An exciton in a square quantum well

An electron and a hole with m_h/m_e = 1 lie between hard walls at z = 0 and 0.5. With p their relative momentum in the plane and r their distance, H = ½p² − 0.25∂²/∂z_e² − 0.25∂²/∂z_h² − 1/r, in effective atomic units. In the continuum, enclose E, the third level with L_z = 0 that is even about the midplane, measured from 2π².

Bounds are rounded outwards (lower ones down, upper ones up), with the costs Δ rounded down, and θ and the lowest K up. Percentages come from the printed bounds, and the one after “at most” is rounded up.

With ρ the distance in the plane, 1/r ≤ 1/ρ gives the two-dimensional level n = 5/2, E ≥ −2/25.

Subband n is sin(nπz/0.5). The next six pairs of electron and hole subbands of even parity, (2, 2), (1, 3), (3, 1), (3, 3), (2, 4) and (4, 2), cost 3, 4, 4, 8, 9 and 9 times 2π² more than the lowest, or at least Δ = 59.2, 78.9, 78.9, 157, 177 and 177. Hydrogen's ground state gives ⟨1/r⟩ ≤ √(2⟨K⟩) for the whole kinetic energy K. The ratio of that bound to K's excess over the threshold falls as K grows. So in the higher subbands it is greatest at their lowest K, about 79, where it's √158/59.2 ≤ θ = 0.22. So 0.78Δ is left after the attraction. Let V(ρ) be the elements of 1/r from the lowest subband, with V₁ the diagonal one. Keeping that subband alone, the planar well of depth V₁ bounds E from above. Completing a square with each higher subband's remaining cost gives the deeper well W = V₁ + ΣV²/(0.78Δ), which bounds it from below. The table shows three of the V. Its W sums five, unrounded, and charges the rest of the variance to the sixth Δ.
ρ | 1/ρ | V₁ | V to (2, 2) | V to (1, 3) | V to (3, 1) | variance of 1/r | W | 1/ρ + 0.0001
0.02 | 50.0 | 16.0 | 6.4 | −3.3 | −3.3 | 160 | 18.0 | 50.0
0.04 | 25.0 | 12.0 | 3.9 | −2.1 | −2.1 | 44 | 12.7 | 25.0
0.1 | 10.0 | 7.26 | 1.5 | −0.80 | −0.80 | 4.3 | 7.33 | 10.0
0.2 | 5.00 | 4.37 | 0.46 | −0.26 | −0.26 | 0.37 | 4.38 | 5.00
0.5 | 2.00 | 1.94 | 0.053 | −0.031 | −0.031 | 0.0049 | 1.94 | 2.00
1 | 1.00 | 0.992 | 0.0077 | −0.0045 | −0.0045 | 1.0e-4 | 0.992 | 1.00
2 | 0.500 | 0.499 | 0.0010 | −5.9e-4 | −5.9e-4 | 1.7e-6 | 0.499 | 0.500
5 | 0.200 | 0.200 | 6.5e-5 | −3.8e-5 | −3.8e-5 | 7.2e-9 | 0.200 | 0.200
10 | 0.100 | 0.100 | 8.1e-6 | −4.7e-6 | −4.7e-6 | 1.1e-10 | 0.100 | 0.100
30 | 0.0333 | 0.0333 | 3.0e-7 | −1.8e-7 | −1.8e-7 | 1.6e-13 | 0.0333 | 0.0334
The last column is proved to exceed W, so E ≥ −0.0001 − 1²/(2·2.5²) ≥ −0.0801, which gains nothing. The mean squared separation along z is 0.25·(1/6 − 1/π²) ≈ 0.01634, so far out V₁ ≈ 1/ρ − 0.00817/ρ³.

Fine staircases put V₁'s level between −0.073291 and −0.073219, so E ≤ −0.073219. All the V² add up to the variance of 1/r in the lowest subband, so W's sum can stop after a few terms, with the remainder charged to the next Δ:
terms | next Δ | lower | gap/binding | seconds
0 | 59.2 | −0.073687 | 0.64% | 0.7
1 | 78.9 | −0.073614 | 0.54% | 0.8
2 | 78.9 | −0.073614 | 0.54% | 0.7
3 | 157 | −0.073528 | 0.42% | 0.7
5 | 177 | −0.073521 | 0.41% | 0.7
So one subband misses at most 0.42% of the binding energy, which is taken at the upper bound. The staircases' own error is 24% of the last gap.

The one-subband state has ⟨ρ⟩ ≈ 10.4 and ⟨V₁⟩ ≈ 0.142, and ⟨V²⟩/Δ is 0.0049/59.2 ≈ 8.3e-5 for (2, 2), 0.0014/78.9 ≈ 1.8e-5 for (1, 3), 0.0014/78.9 ≈ 1.8e-5 for (3, 1), 0.0020/157 ≈ 1.3e-5 for (3, 3) and 4.9e-4/177 ≈ 2.8e-6 for (2, 4) (uncertified).

Scaling the width, with each E measured from its own subband:
width | θ | lower | upper | gap/binding
0.15 | 0.064 | −0.0772194 | −0.0771568 | 0.081%
0.3 | 0.13 | −0.075353 | −0.075215 | 0.18%
0.4 | 0.18 | −0.074366 | −0.074155 | 0.28%
0.5 | 0.22 | −0.073521 | −0.073219 | 0.41%
0.6 | 0.26 | −0.072791 | −0.072377 | 0.57%